Quantum bond vibrations in a C₁₈H₁₂⁺ skeleton with two four-membered rings, one five-membered ring and one seven-membered ring

In a Su–Schrieffer–Heeger model without Coulomb terms, 17 π electrons in all, each of spin ½, move on 18 carbon atoms, bonded along 1–2–3–4–5–6–7–8–9–10–7, 3–13–12–4, 6–14–15–16–17–18–14, 8–11–12. The one-electron matrix h has −t on each of the 21 bonds, and each t is the coordinate of its own untruncated oscillator, with the potential (t − 1)²/κ and the quantum ω. In units of an unstrained bond's hopping, κ = 1 and ω = 0.1. Enclose the ground energy E, counted from the free oscillators' zero-point energy.

Bounds are rounded outwards (lower ones down, upper ones up), and both terms of a bond's energy are rounded so as to lower it. The tables' gaps come from the printed numbers.

At t = 1, det(x + h) = x(x² + x − 1)(x¹⁵ − x¹⁴ − 19x¹³ + 18x¹² + 138x¹¹ − 122x¹⁰ − 483x⁹ + 389x⁸ + 852x⁷ − 607x⁶ − 729x⁵ + 446x⁴ + 259x³ − 135x² − 25x + 10). The occupied Hückel levels are −2.538, −2.230, −2.061, −1.453, −1.300, −0.758, −0.618, −0.568, −0.259, the last singly, which before rounding give −23.310. A Lewis structure that doubles 1–2, 3–13, 4–5, 6–14, 7–8, 9–10, 11–12, 15–16, at t = 2, gives E ≤ −8·3 = −24.

At any geometry the electrons' energy is at least −tr|X| − μ, with X = h − μ, and tr|X| ≤ tr(A + XA⁻¹X)/2 for every matrix A > 0. That is quadratic in the t's, so H lies above a set of softened harmonic oscillators. For μ = 0 and a diagonal A, each atom adds −A/2. A bond gains −ct², with c the mean of 1/A on its two atoms, and its ground energy is −c/(1 − κc) + (ω/2)(√(1 − κc) − 1).
A = 2.5, as in McClelland's bound, gives E ≥ −18·1.25 − 21(0.6667 + 0.0113) = −36.738. Better, take A = 1.9 on the one atom with one bond, 2.4 on the ten atoms with two bonds and 2.8 on the seven atoms with three bonds:
one bond of type 1–2: c = 215/456, 1 − κc = 241/456, energy −0.8922 − 0.0137
four bonds of type 2–2: c = 5/12, 1 − κc = 7/12, energy −0.7143 − 0.0119
eleven bonds of type 2–3: c = 65/168, 1 − κc = 103/168, energy −0.6311 − 0.0109
five bonds of type 3–3: c = 5/14, 1 − κc = 9/14, energy −0.5556 − 0.01
So E ≥ −(1·1.9 + 10·2.4 + 7·2.8)/2 − 1·0.9059 − 4·0.7262 − 11·0.642 − 5·0.5656 = −36.4507.

From above, relaxing the bonds to t = 1 + κp, with p the bond order, moves the levels to −3.84, −3.38, −3.14, −2.31, −2.20, −1.36, −1.21, −1.04, −0.47, at an elastic cost of 7.182. From the unrounded levels, that determinant gives E ≤ −30.262, and mixing in states with one phonon and one electron–hole pair gives E ≤ −30.369 (30 ms). The tables give upper minus lower bound relative to the upper bound's gain over Hückel, here 7.059. The choice A = |X|, with μ at the Fermi level, makes the inequality exact at one geometry, but here μ lies on the half-filled level, so |X| is singular. The first two rows are worked above, and the last bound is a separate certificate with a full matrix A.
A | E ≥ | gap
a number | −36.738 | 90%
by number of bonds | −36.4507 | 86%
optimized (0.2 s) | −31.122 | 11%

The optimized A leaves frequencies of 0.05 to 0.81 times ω. Against the determinant it loses 0.860, 44% of that in the potential's minimum and 56% in zero-point energy, while the phonon admixture gains 0.107. Uncertified:
bonds | relaxed t | mean t in the lower bound
1–2 | 1.90 | 1.89
2–3 | 1.40 | 1.41
3–4 | 1.22 | 1.30
3–13 | 1.76 | 1.67
4–5 | 1.81 | 1.76
4–12 | 1.38 | 1.34
5–6 | 1.43 | 1.46
6–7, 6–14 | 1.56 | 1.53
7–8 | 1.47 | 1.37
7–10 | 1.31 | 1.42
8–9 | 1.24 | 1.36
8–11 | 1.67 | 1.64
9–10 | 1.83 | 1.70
11–12 | 1.62 | 1.62
12–13 | 1.41 | 1.45
14–15, 14–18 | 1.46 | 1.47
15–16, 17–18 | 1.80 | 1.75
16–17 | 1.44 | 1.47

one change | range of relaxed t | E ≥, optimized A | E ≤ | gap
ω = 0.03 | as above | −30.776 | −30.296 | 6.9%
ω = 0.3 | as above | −32.029 | −30.538 | 21%
ω = 0.5 | as above | −32.840 | −30.675 | 29%
ω = 1 | as above | −34.626 | −30.941 | 48%
κ = 0.1 | 1.04 to 1.08 | −24.130 | −24.007 | 18%
κ = 0.2 | 1.07 to 1.17 | −24.905 | −24.705 | 14%
κ = 0.3 | 1.10 to 1.26 | −25.674 | −25.404 | 13%
κ = 1.2 | 1.23 to 2.10 | −32.725 | −31.826 | 11%
κ = 1.5 | 1.24 to 2.40 | −35.166 | −34.048 | 10%